An acceptor in a spherical valence band without spin–orbit coupling under uniaxial strain

The Luttinger parameters are γ₁ = 1 and γ₂ = γ₃ = 0.4. With spin-1 matrices J, in effective atomic units, H = 1.3p² − 1.2(p·J)² − 0.05J_z² − 1/r. Enclose E, the lowest level with F_z = L_z + J_z = 2 and odd parity, in the 3D continuum.

Bounds are rounded outwards (lower ones down, upper ones up), and each ε up to which W ≥ 0 is proved is rounded down. Gaps and percentages come from the printed numbers.

The bands' inverse masses are 0.2 and 2.6. At p = 0 the states J_z = 1, 0, −1 have energies −0.05, 0 and −0.05, so the lowest edge is E₀ = −0.05. The kinetic energy is ½p·Gp for a 9×9 matrix G, whose symmetric choice has eigenvalues −1 (×3), 1.4 (×5) and 5. The momenta commute, so 1.2iε_abc J_c can be added to G_ab for free, which makes them 0.2 (×8) and 7.4.

The kinetic energy is at least 0.1p², and the sector's lowest Coulomb level has n = 2, so E ≥ −1/(2·0.2·2²) − 0.05 ≥ −0.6750. From above, the trial function r e^(−λr) with nℓ, m, spin = 2p, 1, 1 has ⟨H⟩ = 0.58λ² − 0.5λ − 0.05, and λ = 0.43 gives E ≤ −0.1577.

To prove E ≥ ε, show that H − ε has no negative eigenvalue. For a share t of the kinetic energy, write H − ε = [t(p² + λ²)/2 − 1/r] + W. The bracket is diagonal in the Sturmians, which are Coulomb functions with the common exponent λ and ⟨1/r⟩ = 1. Its entries are tλn − 1, with n = radial nodes + ℓ + 1, so only the first few are negative. W is a sum of squares ‖Xψ‖². Projecting each Xψ on a few Sturmians can only lower it, and leaves a finite matrix (Bazley–Fox).

Take t = 0.19, λ = 2.15 and ε = −0.4892, so that W = ½p·(G − 0.19)p + diag(0.0000625, 0.0500625, 0.0000625). Drop the last term, which is positive. Let c₁ to c₆ be ψ's coefficients on (nℓ, m, spin) = (2p, 1, 1), (3p, 1, 1), (4p, 1, 1), (4f, 3, −1), (4f, 2, 0), (4f, 1, 1). The bracket is nonnegative on all others, and on these it gives
  −0.183c₁² + 0.2255c₂² + 0.634c₃² + 0.634c₄² + 0.634c₅² + 0.634c₆².
Projected on n ≤ 3, the term in p·(G − t)p adds
  1.739(c₁ + 0.002060c₂ − 0.3149c₃ + (135/91)c₄ − (45√3/91)c₅ + (9√15/91)c₆)²
  + 0.01074(c₂ + (√10/5)c₃ − (48/97)c₄ + (16√3/97)c₅ − 0.1278c₆)²
  + 0.005375(c₃)²
  + 0.05602(c₄ − 0.4112c₅ + 0.1839c₆)²
  + 0.01995(c₅ − 0.08580c₆)²
  + 0.01674(c₆)².
The sum has the diagonal 1.56, 0.236, 0.816, 4.52, 1.94, 0.908. Eliminating c₆ down to c₁ gives the pivots 0.908, 1.57, 1.79, 0.663, 0.236, 0.015. With no negative pivots, E ≥ −0.4892.

Now every square is projected on n ≤ N + 1 and ℓ ≤ max ℓ + 1. The upper bound is Rayleigh–Ritz's on n ≤ N, with its own λ, and both are checked in interval arithmetic.
N | max ℓ | functions | λ | t | lower | upper | gap/binding | seconds, given λ
2 | 1 | 1 | 2.1 | 0.193 | −0.479 | −0.15 | 0.80 | 0.1
3 | 2 | 2 | 2 | 0.198 | −0.471 | −0.15 | 0.78 | 0.1
4 | 3 | 6 | 2 | 0.198 | −0.4616 | −0.4512 | 0.025 | 0.1
6 | 5 | 17 | 2 | 0.198 | −0.46028 | −0.4585 | 0.0043 | 0.1
8 | 6 | 31 | 2 | 0.198 | −0.46003 | −0.45956 | 0.0011 | 0.1
11 | 7 | 64 | 2 | 0.198 | −0.459935 | −0.459841 | 2.3e-4 | 0.1
15 | 8 | 104 | 2 | 0.198 | −0.4599056 | −0.4598886 | 4.1e-5 | 0.2
21 | 9 | 200 | 2 | 0.198 | −0.4598980 | −0.45989517 | 6.9e-6 | 0.3
29 | 11 | 358 | 2 | 0.198 | −0.45989625 | −0.45989567 | 1.4e-6 | 1
41 | 14 | 634 | 2 | 0.198 | −0.45989585 | −0.45989574 | 2.7e-7 | 2
The binding energy obeys 0.40989574 ≤ E₀ − E ≤ 0.40989585, and relative gaps use its lower end. The earlier lower bounds fall short of the best upper one by 52% (heaviest mass) and 7.1% (the worked projection).

Keeping only the lowest angular momenta, at N = 15 and the same λ, with t searched afresh:
max ℓ | its weight in ψ at N = 41 (uncertified) | lower | upper
1 | 0.6736 | −0.472 | −0.15
3 | 0.3263 | −0.459910 | −0.459810
5 | 1.0e-4 | −0.4599056 | −0.4598886

At N = 15 and λ = 2, a small t leaves more Sturmians with tλn < 1, and a large t makes W ≥ 0 fail sooner:
t | 1/(tλ) | W ≥ 0 is proved up to ε = | lower
0.02 | 25.0 | −0.0900 | none found
0.05 | 10.0 | −0.1500 | −0.459995
0.1 | 5.00 | −0.2500 | −0.459952
0.19 | 2.63 | −0.4300 | −0.459909
0.198 | 2.53 | −0.4460 | −0.4599056

The best Ritz function's moments (uncertified), with the first trial's in brackets, are ⟨1/r⟩ ≈ 0.826 (0.215), ⟨r⟩ ≈ 1.61 (5.81), ⟨p²⟩ ≈ 3.98 (0.185), ⟨J_z⟩ ≈ 0.440 (1.00) and ⟨J_z²⟩ ≈ 0.935 (1.00).

Other levels, bounded the same way:
sector | level | lower | upper | level − E ≥ | ≤
F_z = 1, even | 1 | −1.66092 | −1.66078 | −1.20103 | −1.20088
F_z = 0, even | 1 | −1.62128 | −1.62114 | −1.16139 | −1.16124
F_z = 1, odd | 1 | −0.65195 | −0.65193 | −0.19206 | −0.19203

Varying the coefficient of J_z²:
coefficient of J_z² | E₀ | binding at least | at most
0 | 0 | 0.41344 | 0.41346
−0.025 | −0.025 | 0.41158 | 0.41160
−0.05 | −0.05 | 0.40989 | 0.40990
−0.1 | −0.1 | 0.40691 | 0.40694
−0.2 | −0.2 | 0.40221 | 0.40224